Sharing the field among bonds: the XYZ model in a field on a graph of six sites and seven bonds

Each site has a spin ½ with Pauli matrices X, Y, Z, and a string is a product of these. Enclose the lowest eigenvalue E₀ of
  (a) H = −5X₁X₂ − 2Y₁Y₂ − Z₁Z₂ − 8X₁X₃ − 2Y₁Y₃ − 6X₂X₃ + 2Z₂Z₃ − 4X₂X₄ − Y₂Y₄ − 2X₃X₄ + Y₃Y₄ + 2Z₃Z₄ − 8X₄X₅ − 2Y₄Y₅ − 8X₄X₆ − 2Y₄Y₆ − 6Z₁ − 8Z₂ − 10Z₃ − 12Z₄ − 4Z₅ − 4Z₆
  (b) H = −5X₁X₂ + Y₁Y₂ + 2Z₁Z₂ − 5X₁X₃ + Y₁Y₃ + 2Z₁Z₃ − 4X₂X₃ + Y₂Y₃ + Z₂Z₃ − 5X₂X₄ + Y₂Y₄ + 2Z₂Z₄ − 5X₃X₄ + Y₃Y₄ + 2Z₃Z₄ − 4X₄X₅ + Y₄Y₅ + 2Z₄Z₅ − 4X₄X₆ + Y₄Y₆ + 2Z₄Z₆ − 6Z₁ − 8Z₂ − 8Z₃ − 8Z₄ − 4Z₅ − 4Z₆
  (c) H = −7X₁X₂ − 2Y₁Y₂ + 2Z₁Z₂ − 7X₁X₃ − 2Y₁Y₃ + 2Z₁Z₃ − 18X₂X₃ − 8Y₂Y₃ − 9X₂X₄ − 4Y₂Y₄ − 9X₃X₄ − 4Y₃Y₄ − 9X₄X₅ − 4Y₄Y₅ − 9X₄X₆ − 4Y₄Y₆ − 12Z₁ − 24Z₂ − 24Z₃ − 24Z₄ − 6Z₅ − 6Z₆

Bounds are rounded outwards (lower ones down, upper ones up). Percentages come from the rounded numbers as printed.

(a) Giving each term its own lowest eigenvalue, E₀ ≥ −100. On one bond, ZZ = q = ±1 is conserved, so YY = −qXX and the second Z is q times the first. That leaves two anticommuting strings, so xXX + yYY + zZZ with fields −b and −b′ has the lowest level qz − √((x − qy)² + (b + qb′)²), listed below for q = 1 and then −1. Each site's field may be divided among its bonds so as to raise the total. Split H into the left sides of
  −5X₁X₂ − 2Y₁Y₂ − Z₁Z₂ − 2Z₁ − 2Z₂ ≥ min(−1 − √(3² + 4²), 1 − √(7² + 0²)) = −6
  −8X₁X₃ − 2Y₁Y₃ − 4Z₁ − 4Z₃ ≥ min(−√(6² + 8²), −√(10² + 0²)) = −10
  −6X₂X₃ + 2Z₂Z₃ − 4Z₂ − 4Z₃ ≥ min(2 − √(6² + 8²), −2 − √(6² + 0²)) = −8
  −4X₂X₄ − Y₂Y₄ − 2Z₂ − 2Z₄ ≥ min(−√(3² + 4²), −√(5² + 0²)) = −5
  −2X₃X₄ + Y₃Y₄ + 2Z₃Z₄ − 2Z₃ − 2Z₄ ≥ min(2 − √(3² + 4²), −2 − √(1² + 0²)) = −3
  −8X₄X₅ − 2Y₄Y₅ − 4Z₄ − 4Z₅ ≥ −10
  −8X₄X₆ − 2Y₄Y₆ − 4Z₄ − 4Z₆ ≥ −10
So E₀ ≥ −52.

Both values of q tie on every bond, as these fields are tuned to make a product state exact. With ⟨Z⟩ = 1/2 and ⟨X⟩ = √3/2 on every site, ⟨H⟩ = −41·(3/4) + 3·(1/4) − 44·(1/2) = −52. The bounds meet, so E₀ = −52.

(b) Term by term, E₀ ≥ −90. Split H into the left sides of
  −5X₁X₂ + Y₁Y₂ + 2Z₁Z₂ − (5/2)Z₁ − 3Z₂ ≥ min(2 − √(6² + (11/2)²), −2 − √(4² + (1/2)²)) = 2 − √265/2
  −5X₁X₃ + Y₁Y₃ + 2Z₁Z₃ − (7/2)Z₁ − (5/2)Z₃ ≥ min(2 − √(6² + 6²), −2 − √(4² + 1²)) = 2 − 6√2
  −4X₂X₃ + Y₂Y₃ + Z₂Z₃ − Z₂ − 2Z₃ ≥ min(1 − √(5² + 3²), −1 − √(3² + 1²)) = 1 − √34
  −5X₂X₄ + Y₂Y₄ + 2Z₂Z₄ − 4Z₂ − 2Z₄ ≥ min(2 − √(6² + 6²), −2 − √(4² + 2²)) = 2 − 6√2
  −5X₃X₄ + Y₃Y₄ + 2Z₃Z₄ − (7/2)Z₃ − 2Z₄ ≥ min(2 − √(6² + (11/2)²), −2 − √(4² + (3/2)²)) = −2 − √73/2
  −4X₄X₅ + Y₄Y₅ + 2Z₄Z₅ − 2Z₄ − 4Z₅ ≥ min(2 − √(5² + 6²), −2 − √(3² + 2²)) = 2 − √61
  −4X₄X₆ + Y₄Y₆ + 2Z₄Z₆ − 2Z₄ − 4Z₆ ≥ 2 − √61
So E₀ ≥ 9 − 12√2 − √34 − 2√61 − √73/2 − √265/2 ≥ −41.8335.

For an upper bound, take these blocks side by side (unnormalized, with Z = 1 on ↑):
  5|↑↑⟩ − 3|↑↓⟩ − 3|↓↑⟩ + 2|↓↓⟩ on sites 1 and 3, with ⟨X₁⟩ = ⟨X₃⟩ = −42/47, ⟨Y₁⟩ = ⟨Y₃⟩ = 0, ⟨Z₁⟩ = ⟨Z₃⟩ = 21/47, ⟨X₁X₃⟩ = 38/47, ⟨Y₁Y₃⟩ = −2/47, ⟨Z₁Z₃⟩ = 11/47
  6|↑↑⟩ − 5|↑↓⟩ − 4|↓↑⟩ + 3|↓↓⟩ on sites 2 and 4, with ⟨X₂⟩ = −39/43, ⟨Y₂⟩ = ⟨Y₄⟩ = 0, ⟨Z₂⟩ = 18/43, ⟨X₄⟩ = −42/43, ⟨Z₄⟩ = 9/43, ⟨X₂X₄⟩ = 38/43, ⟨Y₂Y₄⟩ = ⟨Z₂Z₄⟩ = 2/43
  2|↑⟩ − |↓⟩ on site 5, with ⟨X₅⟩ = −4/5, ⟨Y₅⟩ = 0, ⟨Z₅⟩ = 3/5
  2|↑⟩ − |↓⟩ on site 6, with ⟨X₆⟩ = −4/5, ⟨Y₆⟩ = 0, ⟨Z₆⟩ = 3/5
A term's mean is the product of its parts' means in the blocks. This gives ⟨H⟩ = −5·(−42/47)·(−39/43) + 2·(21/47)·(18/43) − 5·(38/47) − 2/47 + 2·(11/47) − 4·(−39/43)·(−42/47) + (18/43)·(21/47) − 5·(38/43) + 2/43 + 2·(2/43) − 5·(−42/47)·(−42/43) + 2·(21/47)·(9/43) − 4·(−42/43)·(−4/5) + 2·(9/43)·(3/5) − 4·(−42/43)·(−4/5) + 2·(9/43)·(3/5) − 6·(21/47) − 8·(18/43) − 8·(21/47) − 8·(9/43) − 4·(3/5) − 4·(3/5) ≤ −40.6339.

Hence −41.8335 ≤ E₀ ≤ −40.6339, a gap of 3.0% of the trial energy's depth below the spectrum's mean (at 0). Numerically (uncertified) E₀ ≈ −40.7808, so the lower bound has 88% of the slack.

(c) Term by term, E₀ ≥ −196. Split H into the left sides of
  −7X₁X₂ − 2Y₁Y₂ + 2Z₁Z₂ − 6Z₁ − 6Z₂ ≥ min(2 − √(5² + 12²), −2 − √(9² + 0²)) = −11
  −7X₁X₃ − 2Y₁Y₃ + 2Z₁Z₃ − 6Z₁ − 6Z₃ ≥ −11
  −18X₂X₃ − 8Y₂Y₃ − 12Z₂ − 12Z₃ ≥ min(−√(10² + 24²), −√(26² + 0²)) = −26
  −9X₂X₄ − 4Y₂Y₄ − 6Z₂ − 6Z₄ ≥ min(−√(5² + 12²), −√(13² + 0²)) = −13
  −9X₃X₄ − 4Y₃Y₄ − 6Z₃ − 6Z₄ ≥ −13
  −9X₄X₅ − 4Y₄Y₅ − 6Z₄ − 6Z₅ ≥ −13
  −9X₄X₆ − 4Y₄Y₆ − 6Z₄ − 6Z₆ ≥ −13
So E₀ ≥ −100.

With ⟨Z⟩ = 2/3 and ⟨X⟩ = √5/3 on every site, ⟨H⟩ = −68·(5/9) + 4·(4/9) − 96·(2/3) = −100. The bounds meet, so E₀ = −100.